33 + 6 + 3 unequal charges on the sphere S⁵ with the long-range repulsion −r

42 classical particles lie on the unit sphere in ℝ⁶: 33 of kind A with charge q = 1, 6 of kind B with charge q = 2 and 3 of kind C with charge q = 4. A pair at chord distance r has the energy qq′ times −r. Enclose the lowest total energy E₀.

Bounds are rounded outwards (lower ones down, upper ones up). Unless stated otherwise, gaps come from the printed bounds, and shares of the gap are rounded so that they add up.

With t = x·y = 1 − r²/2, two unit charges have f(t) = −(2 − 2t)^(1/2). The zonal polynomials of S⁵ are P₁ = t, P₂ = (6t² − 1)/5, P₃ = (8t³ − 3t)/5, P₄ = (80t⁴ − 48t² + 3)/35, … By the addition theorem, Σ_ij z_i z_j P_k(t_ij) ≥ 0 for any weights z.

First take z = q. Then any h = Σ c_k P_k ≤ f with c₁, c₂, … ≥ 0 gives E₀ ≥ [3249c₀ − 105h(1)]/2, as Σq = 57 and Σq² = 105. That is the Delsarte–Yudin problem for M = 1083/35 ≈ 30.943 equal particles. If their low multipoles vanished, a particle's partners would have Σ t^j = M⟨t^j⟩ − 1, with the uniform average ⟨t^j⟩, that is −1, 4.1571, −1, 0.9339, −1, … The best h of degree m touches f at the nodes t of their Gauss or Radau rule, with weights w, and proves 52.5 Σ w f. The table uses the unrounded t and w.
m | t (w) | f(t) | lower bound
1 | −0.033 (29.94) | −1.438 | −2260.0
2 | −1 (3.85), 0.109 (26.1) | −2.000, −1.335 | −2232.72
3 | −0.482 (12.16), 0.273 (17.79) | −1.722, −1.205 | −2224.54
4 | −1 (0.37), −0.434 (12.67), 0.288 (16.9) | −2.000, −1.693, −1.193 | −2224.27

A single h touches f at the same t for all pairs, whatever their charges. Instead give pairs of the kinds a and b their own h_ab = c_ab + Σ G_k[a, b] P_k ≤ f. If the matrices G_k are positive semidefinite, each multipole term T_k = ½ Σ_ij q_i q_j G_k[a_i, a_j] P_k(t_ij) is nonnegative, and E is a constant plus Σ_pairs qq′(f − h_ab) + Σ T_k. A certificate of degree 3, checked in interval arithmetic, is
h_AA = −1.38312 + 0.7431 P₁ + 0.165 P₂ + 0.06 P₃
h_AB = −1.38341 + 0.7396 P₁ + 0.16 P₂ + 0.051 P₃
h_AC = −1.38468 + 0.7323 P₁ + 0.1486 P₂ + 0.0391 P₃
h_BB = −1.38393 + 0.7362 P₁ + 0.1554 P₂ + 0.0436 P₃
h_BC = −1.38548 + 0.7289 P₁ + 0.1442 P₂ + 0.0333 P₃
h_CC = −1.38745 + 0.7217 P₁ + 0.1339 P₂ + 0.0255 P₃
The G_k pass an exact positivity test, with determinants 8.8×10⁻¹⁰, 1.1×10⁻⁹, 4.4×10⁻¹¹. The constant is qq′c_ab for each pair, less ½q² Σ_k G_k[a, a] for each particle:
E₀ ≥ 528 × (−1.38312) + 396 × (−1.38341) + 396 × (−1.38468) + 60 × (−1.38393) + 144 × (−1.38548) + 48 × (−1.38745) − 16.5 × 0.9681 − 12 × 0.9352 − 24 × 0.8811 = −2223.93597.

Semidefinite programs give the best certificates. The middle columns are the dual optimum's nearest shell with at least 0.05 partners, as t (partners), and are uncertified.
degree | A around A | A around B | A around C | B around B | B around C | C around C | lower bound | seconds
1 | −0.002 (32) | −0.02 (33) | −0.06 (33) | −0.039 (5) | −0.08 (6) | −0.122 (2) | −2259.7 | 0.06
2 | 0.162 (28.24) | 0.131 (28.09) | 0.06 (27.49) | 0.099 (4.06) | 0.027 (6) | −0.049 (2) | −2232.40 | 0.09
3 | 0.389 (17.17) | 0.313 (15.88) | 0.139 (26.63) | 0.246 (5) | 0.093 (4.4) | −0.024 (0.93) | −2223.905 | 0.1
4 | 0.437 (14.5) | 0.328 (17.27) | 0.169 (20.12) | 0.25 (2.52) | 0.112 (5.35) | −0.009 (2) | −2223.233 | 0.2
5 | 0.451 (14.3) | 0.338 (13.8) | 0.181 (17.56) | 0.259 (3.74) | 0.121 (6) | 0.018 (2) | −2223.093 | 0.2
9 | 0.452 (14.3) | 0.338 (13.8) | 0.181 (17.56) | 0.259 (3.75) | 0.121 (6) | 0.018 (2) | −2223.093 | 0.3
16 | 0.451 (14.3) | 0.338 (13.8) | 0.181 (17.56) | 0.259 (3.74) | 0.121 (6) | 0.018 (2) | −2223.093 | 0.6

The best of 800 numerical descents has its nearest pairs in these ranges (up to four in a row).
pairs | t (partners) | energy of all such pairs
A around A | 0.63 to −0.55 (29.82), −0.63 to −0.9 (2.18) | −717.67812
A around B | 0.44 to 0.16 (14.33), 0.03 to −0.06 (2.17), −0.13 to −0.35 (8.5), −0.44 to −0.55 (5.5) | −564.09289
A around C | 0.24 to 0.13 (18), −0.11 (0.67), −0.37 (0.33), −0.43 to −0.61 (13.33) | −588.11061
B around B | 0.3 to 0.16 (3), −0.39 (0.33), −0.45 (0.67), −0.54 (0.33) | −86.19946
B around C | 0.16 to 0.08 (5.33), −0.77 (0.67) | −199.27637
C around C | 0.03 to 0.001 (2) | −67.55951
So −2223.093 ≤ E₀ ≤ −2222.916. Relative to the correlation energy (the 54.06 saved over random positions), the gap is 2.5% with a single h of degree 4, and with matrices 68% at degree 1, 18% at 2, 1.8% at 3, 0.59% at 4, 0.33% at 5, 0.33% at 9 and 0.33% at 16.

From unrounded values, the last gap comes from T₅ (31%), f − h on AB pairs (21%), f − h on AA pairs (21%), T₄ (9%) and other terms, each no larger (18% in all). In the degree-16 certificate, the top eigenvectors of G₁, G₂, …, times the charges, weight a C 3.92, 3.35, 2.02, 0.03 times as much as an A, against the charge ratio 4.